Three-spin clusters in a Heisenberg magnet on an infinite orthogonal-dimer chain

Site i has spin sᵢ and spin vector Sᵢ (ħ = 1). H is the sum of h over all shifts of the site numbers by multiples of 4. Enclose the ground-state energy per cell, e₀, for
  (a) h = 2S₁·S₂ + 2S₁·S₃ + 2S₂·S₃ + 2S₂·S₄ + 2S₃·S₄ + S₄·S₅, with all spins 1/2
  (b) h = 3S₁·S₂ + 3S₁·S₃ + 4S₂·S₃ + 2S₂·S₄ + 2S₃·S₄ + 4S₄·S₅, with all spins 1/2
  (c) h = S₁·S₂ + S₁·S₃ + 2S₂·S₃ + 2S₂·S₄ + 2S₃·S₄ + 2S₄·S₅, with all spins 1/2
  (d) h = S₁·S₂ + S₁·S₃ + 4S₂·S₃ + 2S₂·S₄ + 2S₃·S₄ + 4S₄·S₅, with all spins 1/2

Bounds are rounded outwards (lower ones down, upper ones up). Percentages come from the rounded numbers as printed.

(a) Giving each term its own lowest eigenvalue, e₀ ≥ −33/4. On the doublets of three spins ½, the swaps 2Sᵢ·Sⱼ + ½ act as reflections in mirrors 60° apart. So a cluster with couplings u, v, w has the levels −(u + v + w)/4 ± R/2, with R² = u² + v² + w² − uv − uw − vw, and a quartet at (u + v + w)/4. Translates of a term count as the same term. Split h into these parts:
  (5/4)S₁·S₂ + (5/4)S₁·S₃ + (5/4)S₂·S₃ has R² = 25/16 + 25/16 + 25/16 − 25/16 − 25/16 − 25/16 = 0, minimum −15/16
  (3/4)S₁·S₂ + (3/4)S₂·S₄ has R² = 9/16 + 9/16 − 9/16 = 9/16, minimum −3/4
  (3/4)S₁·S₃ + (3/4)S₃·S₄ has R² = 9/16, minimum −3/4
  (3/4)S₂·S₃ + (3/4)S₂·S₄ + (3/4)S₃·S₄ has R² = 9/16 + 9/16 + 9/16 − 9/16 − 9/16 − 9/16 = 0, minimum −9/16
  (1/2)S₂·S₄ + (1/2)S₄·S₅ has R² = 1/4 + 1/4 − 1/4 = 1/4, minimum −1/2
  (1/2)S₃·S₄ + (1/2)S₄·S₅ has R² = 1/4, minimum −1/2
The shared terms add up: 5/4 + 3/4 = 2 for S₁·S₂, S₁·S₃, S₂·S₃; 3/4 + 3/4 + 1/2 = 2 for S₂·S₄, S₃·S₄; 1/2 + 1/2 = 1 for S₄·S₅. So e₀ ≥ −4.

For an upper bound, take the state, repeated every four sites, with
  S₁ + S₄ (spin 1) and S₂ + S₃ (spin 1) coupled to spin 0, with scalar product −2
In a group of sites at its largest spin p, Sᵢ acts as sᵢ/p times the group's spin, and an inner bond gives sᵢsⱼ. A bond between separate factors of the state gives ⟨Sᵢᶻ⟩⟨Sⱼᶻ⟩. This gives ⟨h⟩ = 2·(−1/2) + 2·(−1/2) + 2·(1/4) + 2·(−1/2) + 2·(−1/2) = −7/2 = −3.5.

Hence −4 ≤ e₀ ≤ −3.5, a gap of 14% of the trial energy's depth below the spectrum's mean (at 0). A ring of 12 sites gives −3.540 (uncertified).

(b) Term by term, e₀ ≥ −27/2. Split h into these parts:
  3S₁·S₂ + 3S₁·S₃ + 3S₂·S₃ has R² = 9 + 9 + 9 − 9 − 9 − 9 = 0, minimum −9/4
  S₂·S₃ + S₂·S₄ + S₃·S₄ has R² = 1 + 1 + 1 − 1 − 1 − 1 = 0, minimum −3/4
  S₂·S₄ + 2S₄·S₅ has R² = 1 + 4 − 2 = 3, minimum −3/4 − √3/2
  S₃·S₄ + 2S₄·S₅ has R² = 3, minimum −3/4 − √3/2
Here 3 + 1 = 4 for S₂·S₃; 1 + 1 = 2 for S₂·S₄, S₃·S₄; 2 + 2 = 4 for S₄·S₅. So e₀ ≥ −9/2 − √3 ≥ −6.2321.

For an upper bound, take the state, repeated every four sites, with
  the singlets S₂·S₃ = S₄·S₅ = −3/4
This gives ⟨h⟩ = 4·(−3/4) + 4·(−3/4) = −6.

Hence −6.2321 ≤ e₀ ≤ −6, a gap of 3.9% of the trial energy's depth below the spectrum's mean (at 0). A ring of 12 sites gives −6.000.

(c) Term by term, e₀ ≥ −15/2. Split h into these parts:
  S₁·S₂ + S₁·S₃ + S₂·S₃ has R² = 0, minimum −3/4
  S₂·S₃ + S₂·S₄ + S₃·S₄ has R² = 0, minimum −3/4
  S₂·S₄ + S₄·S₅ has R² = 1 + 1 − 1 = 1, minimum −1
  S₃·S₄ + S₄·S₅ has R² = 1, minimum −1
Here 1 + 1 = 2 for S₂·S₃, S₂·S₄, S₃·S₄, S₄·S₅. So e₀ ≥ −7/2 = −3.5.

For an upper bound, take the state, repeated every four sites, with
  the singlets S₂·S₃ = S₄·S₅ = −3/4
This gives ⟨h⟩ = 2·(−3/4) + 2·(−3/4) = −3.

Hence −3.5 ≤ e₀ ≤ −3, a gap of 17% of the trial energy's depth below the spectrum's mean (at 0). A ring of 12 sites gives −3.000.

(d) Term by term, e₀ ≥ −21/2. Split h into these parts:
  S₂·S₃ ≥ −3/4
  4S₄·S₅ ≥ −3
  S₁·S₂ + S₁·S₃ + S₂·S₃ has R² = 0, minimum −3/4
  2S₂·S₃ + 2S₂·S₄ + 2S₃·S₄ has R² = 4 + 4 + 4 − 4 − 4 − 4 = 0, minimum −3/2
Here 1 + 1 + 2 = 4 for S₂·S₃. So e₀ ≥ −6.

For an upper bound, take the state, repeated every four sites, with
  the singlets S₂·S₃ = S₄·S₅ = −3/4
This gives ⟨h⟩ = 4·(−3/4) + 4·(−3/4) = −6. The bounds meet, so e₀ = −6.